Temple and Lehmann bounds for a two-Yukawa nucleon–nucleon potential in the s wave

In the continuum in three dimensions, H = −41.5∇² + V(r), in MeV and fm, with V(r) = (1200e^(−3r) − 620e^(−1.5r))/r. Bound the lowest level E with ℓ = 0, using N-term polynomials in r times r e^(−0.4r) or in r² times r e^(−0.125r²) as reduced radial functions. Errors are relative to the binding energy.

Bounds are rounded outwards (lower ones down, upper ones up). Errors and the gap come from the printed numbers.

Temple's bound, E ≥ ⟨H⟩ − σ²/(ρ − ⟨H⟩) with σ² = ⟨H²⟩ − ⟨H⟩², follows from (H − E)(H − ρ) ≥ 0. It needs a ρ above ⟨H⟩ and no higher than the rest of this sector's spectrum. Bargmann's limit on the number of levels, ∫ r max(−V, 0) dr/41.5 ≈ 2.573, doesn't exclude a second one, but a validated node count does, so ρ = 0. For reference, node counting gives −6.674 < E < −6.673. The tables give the N-term Ritz upper bound, that state's variance and Temple bound, and Lehmann's lower bound. Brackets give errors from the middle of the node count's interval.

For u = r e^(−0.4r), Hu/u = 33.2/r − 6.64 − 620e^(−1.5r)/r + 1200e^(−3r)/r. ⟨1/r⟩ = 2/5 = 0.4, ⟨e^(−1.5r)/r⟩ = 128/2645 ≈ 0.04839319 and ⟨e^(−3r)/r⟩ = 32/1805 ≈ 0.01772853, so ⟨H⟩ ≈ −2.08954. The square is 1102.24/r² − 440.896/r + 44.0896 − 41168e^(−1.5r)/r² + 8233.6e^(−1.5r)/r + 464080e^(−3r)/r² − 15936e^(−3r)/r − 1488000e^(−4.5r)/r² + 1440000e^(−6r)/r², so ⟨H²⟩ ≈ 352.7 − 176.4 + 44.1 − 4582.2 + 398.5 + 31264.3 − 282.5 − 71873.2 + 54211.8 ≈ 9357.1 and σ² ≈ 9352.7. Temple subtracts 9352.7/2.0895 ≈ 4476.
With u normalized and ru added, the matrices of 1, H and H² are S ≈ [[1, 3.75], [3.75, 18.75]], H ≈ [[−2.08954, −6.59328], [−6.59328, 16.309]] and G ≈ [[9357.09, −703.229], [−703.229, 1446.7]]. From the unrounded entries, Ritz's equation is λ² − 5.67032λ − 16.5439 ≈ 0. Lehmann's bound, the best Temple bound in the span, is the root below ρ of det(G − ρH − λ(H − ρS)), here λ² + 1809.27λ − 168182 ≈ 0.
N | Ritz | its σ² | its Temple bound | Lehmann
1 | −2.0895 (69%) | 9353 | −4479 (67000%) | −4479 (67000%)
2 | −2.122 (68%) | 11330 | −5342 (79900%) | −1898 (28300%)
3 | −2.1806 (67%) | 10365 | −4756 (71200%) | −1578 (23500%)
4 | −2.677 (60%) | 7762 | −2903 (43400%) | −161 (2310%)
6 | −4.154 (38%) | 3840 | −929 (13800%) | −58.9 (783%)
8 | −5.47 (18%) | 1140 | −214 (3110%) | −34.6 (418%)
At N = 8 (50 ms), the Ritz state's innermost 1% of probability carries 84% of σ², and its outermost 1% carries under 1%.

For u = r e^(−0.125r²), Hu/u = 31.125 − 2.59375r² − 620e^(−1.5r)/r + 1200e^(−3r)/r. ⟨r²⟩ = 6, ⟨e^(−1.5r)/r⟩ ≈ 0.08181146 and ⟨e^(−3r)/r⟩ ≈ 0.02718613, so ⟨H⟩ ≈ −2.53725. The square is 968.765625 − 161.4609375r² + 6.7275390625r⁴ − 38595e^(−1.5r)/r + 3216.25r e^(−1.5r) + 384400e^(−3r)/r² + 74700e^(−3r)/r − 6225r e^(−3r) − 1488000e^(−4.5r)/r² + 1440000e^(−6r)/r², so ⟨H²⟩ ≈ 968.7656 − 968.7656 + 403.6523 − 3157.5133 + 317.7421 + 34404.0213 + 2030.8039 − 83.6534 − 91128.6944 + 66799.1288 ≈ 9585.487 and σ² ≈ 9579.0. Temple subtracts 9579.0/2.5372 ≈ 3775.
Adding r²u gives S ≈ [[1, 6], [6, 60]], H ≈ [[−2.53725, −14.0005], [−14.0005, 516.657]] and G ≈ [[9585.49, 1417.76], [1417.76, 30037.3]]. From the unrounded entries, Ritz's equation is λ² − 22.1845λ − 62.7876 ≈ 0. Lehmann's is λ² + 3262.25λ − 189735 ≈ 0.
N | Ritz | its σ² | its Temple bound | Lehmann
1 | −2.5372 (62%) | 9579 | −3778 (56500%) | −3778 (56500%)
2 | −2.539 (62%) | 9789 | −3858 (57700%) | −3320 (49600%)
3 | −3.885 (42%) | 11780 | −3037 (45400%) | −2364 (35300%)
4 | −3.9103 (41%) | 11187 | −2865 (42800%) | −1804 (26900%)
6 | −4.078 (39%) | 10720 | −2633 (39400%) | −1300 (19400%)
8 | −4.214 (37%) | 9930 | −2361 (35300%) | −940 (14000%)
At N = 8 (1.3 s), the Ritz state's innermost 1% of probability carries 97% of σ², and its outermost 1% carries under 1%.

With ρ = 0, the tables give at best −34.6 ≤ E ≤ −5.47, a gap of 437%.